Lower bounds from spin-reflection positivity for a complete bipartite graph of 3 and 4 sites in the attractive Hubbard model

The seven sites have one orbital each, and the 12 bonds are 3–4, 1–4, 1–5, 1–6, 1–7, 2–4, 2–5, 2–6, 2–7, 3–5, 3–6 and 3–7. The Hamiltonian is H = −t Σ hᵢⱼ + U Σ nᵢ↑nᵢ↓, where hᵢⱼ = Σσ (c†ᵢσ cⱼσ + h.c.) hops along a bond. Here t = 1 and U = −3, so energies are in units of t.

E(N) is the lowest energy of this finite lattice model with N electrons. We certify E(6) and its even neighbours.

Bounds are rounded outwards (lower ones down, upper ones up), unless marked ≈. Differences and percentages come from the printed numbers.

Every multiplet of 6 electrons has a state with three of each spin. Its amplitudes form a 35×35 matrix W, indexed by the up and down occupations a and b. H acts as L(W) = TW + WT + D∘W, where T is the one-body operator for three spinless fermions, ∘ multiplies entries and D(a, b) = −3a·b. So D is minus a Gram matrix.

Replacing a Hermitian W by |W| can't raise that term and changes no other, so some lowest state has W₀ ⪰ 0 (Lieb). If W ≻ 0 and L(W) ⪰ eW, then E(6) tr(W₀W) = tr(W₀L(W)) ≥ e tr(W₀W). This matrix form of Barta's bound needs only 35×35 factorizations for 1,225 amplitudes. The one-electron levels are ±3.464 and 0 (five times). W = 1 has L(W) = 2T − 9, so the lowest three give e ≈ 2×(−3.464) − 9 = −15.928. The best determinant found gives −13.72649 and a converged Lanczos vector −13.87667. Errors below are measured from the latter, as shares of the correlation energy between the two, 0.15018.

The matrix exp(−βT) is a number-projected BCS state, and multiplying its entries by exp(−gD), a Gutzwiller factor, keeps it positive. With tr W² = 1 and δ = 10⁻⁷ added to the diagonal, the largest e and the Rayleigh quotient bracket E(6) (a dash is below −100):

β | g = 0 | g = 0.05 | g = 0.1 | g = 0.2 | g = 0.3
0.3 | [−14.47, −13.55] | [−14.41, −13.32] | [−14.55, −13.02] | [−14.88, −12.3] | [−15.2, −11.6]
0.5 | [−27, −13.796] | [−14.9, −13.803] | [−14.23, −13.68] | [−14.67, −13.17] | [−15.1, −12.4]
0.7 | [−81, −13.66] | [−19.2, −13.817] | [−14.11, −13.827] | [−14.63, −13.48] | [−15.1, −12.8]
1.5 | [–, −13.38] | [−26, −13.68] | [−17.2, −13.826] | [−14.66, −13.68] | [−15.3, −13.14]
3 | [–, −13.36] | [−28, −13.67] | [−17.6, −13.821] | [−14.67, −13.69] | [−15.3, −13.16]
10 | [–, −13.36] | [−28, −13.67] | [−17.6, −13.820] | [−14.67, −13.69] | [−15.3, −13.16]

The best lower bound here, at β = 0.7 and g = 0.1, errs by 155%, and the best upper bound, at the same point, by 33%. Lanczos vectors grown from W = 1 needn't be positive, so δ is tuned for their lower bounds.

steps | least eigenvalue of W | δ | E(6) ≥ | error | E(6) ≤ | error
4 | 0.02 | 0.01 | −14.13 | 169% | −13.845 | 21%
8 | 0.01 | 0.003 | −13.919 | 28% | −13.8694 | 4.8%

After 12 Lanczos steps, W's eigenvalues begin 0.698, 0.230, 0.230, 0.230 and 0.229. With δ = 10⁻⁷ it proves −13.87669 ≤ E(6) ≤ −13.87667, in <0.01 s. Other sectors go the same way.

N | size of W | free electrons | E(N) ≥ | E(N) ≤ | E(N) − E(N − 2)
2 | 7 | −6.928 | −7.5634 | −7.5633 | –
4 | 21 | −6.928 | −10.7666 | −10.7665 | [−3.2033, −3.2031]
6 | 35 | −6.928 | −13.8767 | −13.8766 | [−3.1102, −3.1100]
8 | 35 | −6.928 | −16.8767 | −16.8766 | [−3.0001, −2.9999]
10 | 21 | −6.928 | −19.7666 | −19.7665 | [−2.8900, −2.8898]

So at N = 6 the next pair costs 0.1099 to 0.1103 more than the last, against 0.000 for free electrons.